²⁷Mg in the p1/2–s1/2–d5/2 shell model with a surface delta force, spin 5/2

²⁷Mg is modelled as six protons and nine neutrons outside an inert ¹²C core, in the finite basis of the orbits 0p1/2, 1s1/2 and 0d5/2 at ε = 0, 3.1 and 3.9 MeV. They interact only through the surface delta force −4πA δ(Ω₁₂), with all radial integrals set to 1 and A = 1.2 MeV for pairs of isospin 0 and 0.8 MeV for isospin 1. Bound E, the lowest of the 70 levels with spin I = 5/2 and either parity.

Bounds are rounded outwards (lower ones down, upper ones up). Gaps come from the printed numbers.

Diagonal elements of the interaction V, in MeV:
p1/2–p1/2, J = 0, 1: −0.80, −1.20
p1/2–s1/2, J = 0, 1: −2.40, −1.60 (T = 0) and 0, −0.53 (T = 1)
p1/2–d5/2, J = 2, 3: −2.40, −1.37 (T = 0) and 0, −0.69 (T = 1)
s1/2–s1/2, J = 0, 1: −0.80, −1.20
s1/2–d5/2, J = 2, 3: −0.96, −2.40 (T = 0) and −0.96, 0 (T = 1)
d5/2–d5/2, J = 0…5: −2.40, −1.95, −0.55, −1.10, −0.23, −1.71
Between J = 0 pairs in p1/2, s1/2, d5/2, V ≈ [−0.80, −0.80, −1.39; −0.80, −0.80, −1.39; −1.39, −1.39, −2.40].

Average over all determinants of protons (p1/2)² (s1/2)² (d5/2)², neutrons (p1/2)² (s1/2)² (d5/2)⁵. Pair counts times means of the unrounded V, isospin 0 then 1, are 3·(−1.200) + 3·(−0.800) for p1/2–p1/2, 4·(−1.800) + 12·(−0.400) for p1/2–s1/2, 7·(−1.800) + 21·(−0.400) for p1/2–d5/2, 3·(−1.200) + 3·(−0.800) for s1/2–s1/2, 7·(−1.800) + 21·(−0.400) for s1/2–d5/2 and (35/6)·(−1.543) + (91/6)·(−0.480) for d5/2–d5/2. With Σε = 39.7, this centroid, taken without regard to spin, is −42.58.

H is the sum over 105 pairs of V + (ε₁ + ε₂)/14, whose lowest eigenvalues, with their (J, T), are at least −3.590 (0⁺, 1), −3.110 (1⁺, 0), −2.953 (3⁺, 0), −2.179 (0⁻, 0) and −2.122 (2⁻, 0). So E ≥ 105·(−3.590) ≥ −376.95. By Sasaki's bound one pair state holds at most (15 − 1)/2 = 7 pairs, so filling the multiplets gives E ≥ 21·(−3.590) + 21·(−3.110) + 49·(−2.953) + 7·(−2.179) + 7·(−2.122) ≥ −315.51.

Minimizing ⟨H⟩ over two-body density matrices that obey necessary conditions gives a lower bound. Coupled to good angular momentum, the matrix has 30 entries, with ⟨I²⟩ = 35/4 (which fixes the spin only on average) and ⟨T²⟩ ≥ 15/4. D, Q and G require ⟨O†O⟩ ≥ 0 for O = aa, a†a† and a†a, and T1 and T2 require ⟨O†O + OO†⟩ ≥ 0 for a†a†a† and a†a†a, in blocks labelled by the rank, parity and isospin of O. Where a row's optimum clearly violates a block not yet imposed, one is named. The last row gives up isospin averaging, to fix exactly Z = 6 valence protons.
conditions | blocks, largest size | E ≥ | gap | violated eigenvalue | time
D | 16, 3 | −278.70 | 4372% | G(1⁺, 0): −15 | 20 ms
DQ | 32, 3 | −61.36 | 256% | G(1⁺, 0): −1.2 | 30 ms
DG | 36, 3 | −58.25 | 197% | Q(3⁺, 0): −0.21 | 40 ms
DQG | 52, 3 | −52.09 | 80% | T2(3/2⁺, 1/2): −0.14 | 40 ms
+T1 | 75, 8 | −52.09 | 80% | T2(3/2⁺, 1/2): −0.14 | 80 ms
+T2 | 102, 24 | −50.10 | 42% | – | 0.2 s
+sharp Z | 110, 48 | −48.26 | 7.6% | – | 1 s
From above, diagonalization in the better parity sector (101 states, 60 ms) gives −47.86. So −48.26 ≤ E ≤ −47.86 MeV, with the lower bound from the +sharp Z row, whose own certificate isn't printed. Gaps to that upper bound are shares of 5.28 MeV, the trial state's gain below the centroid.

In the trial state, the DQG certificate's squares make up its gap of 4.23 MeV (Q 63%, G 37%). Of its 20 G blocks, these matter most. Listed, from unrounded values, are the lowest eigenvalue at the DQ optimum, the MeV lost if the block is dropped, its squares' value in the trial state, and the main transitions in its leading square.
block | eigenvalue | loss | value | transitions
(3⁺, 0) | −0.50 | 1.6 | 1.13 | 50% d5/2→d5/2, 31% d5/2→s1/2, 19% s1/2→d5/2
(1⁺, 0) | −1.20 | 0.67 | 0.19 | 86% p1/2→p1/2, 14% s1/2→s1/2
(2⁻, 0) | −0.31 | 0.10 | 0.14 | 95% d5/2→p1/2, 5% p1/2→d5/2
(1⁻, 0) | −0.72 | 0.071 | 0.06 | 89% s1/2→p1/2, 11% p1/2→s1/2
(0⁻, 0) | −0.72 | 0.015 | 0.02 | 90% s1/2→p1/2, 10% p1/2→s1/2
(3⁻, 0) | −0.31 | 0.014 | 0.03 | 95% d5/2→p1/2, 5% p1/2→d5/2

The orbits' occupations (uncertified), and the number of pairs in the fullest J = 0 isotriplet:
optimum | p1/2 | s1/2 | d5/2 | pairs
DQ | 3.39 | 2.40 | 9.21 | 8.18
DQG | 3.89 | 3.07 | 8.04 | 3.14
+T1 | 3.89 | 3.07 | 8.04 | 3.14
+T2 | 3.88 | 2.96 | 8.16 | 3.06
diagonalization | 3.92 | 3.22 | 7.87 | 2.98

The lowest level of each of these spins, with the same H, has these two lower bounds and upper bound:
I | DQG | +T2, proton number fixed exactly | E ≤
1/2 | −52.75 | −48.43 | −47.98
3/2 | −52.53 | −48.52 | −46.32
5/2 | −52.09 | −48.26 | −47.86
7/2 | −51.40 | −47.68 | −45.29
9/2 | −50.31 | −46.76 | −45.87
11/2 | −48.82 | −45.51 | −43.80
13/2 | −47.02 | −43.72 | −43.54
These figures can't order I = 3/2 or 5/2 against I = 1/2. Above the I = 1/2 level, I = 9/2 lies at 1.22 to 2.56, I = 7/2 lies at 0.30 to 3.14 and I = 11/2 lies at 2.47 to 4.63 MeV, and I = 13/2 lies above it too.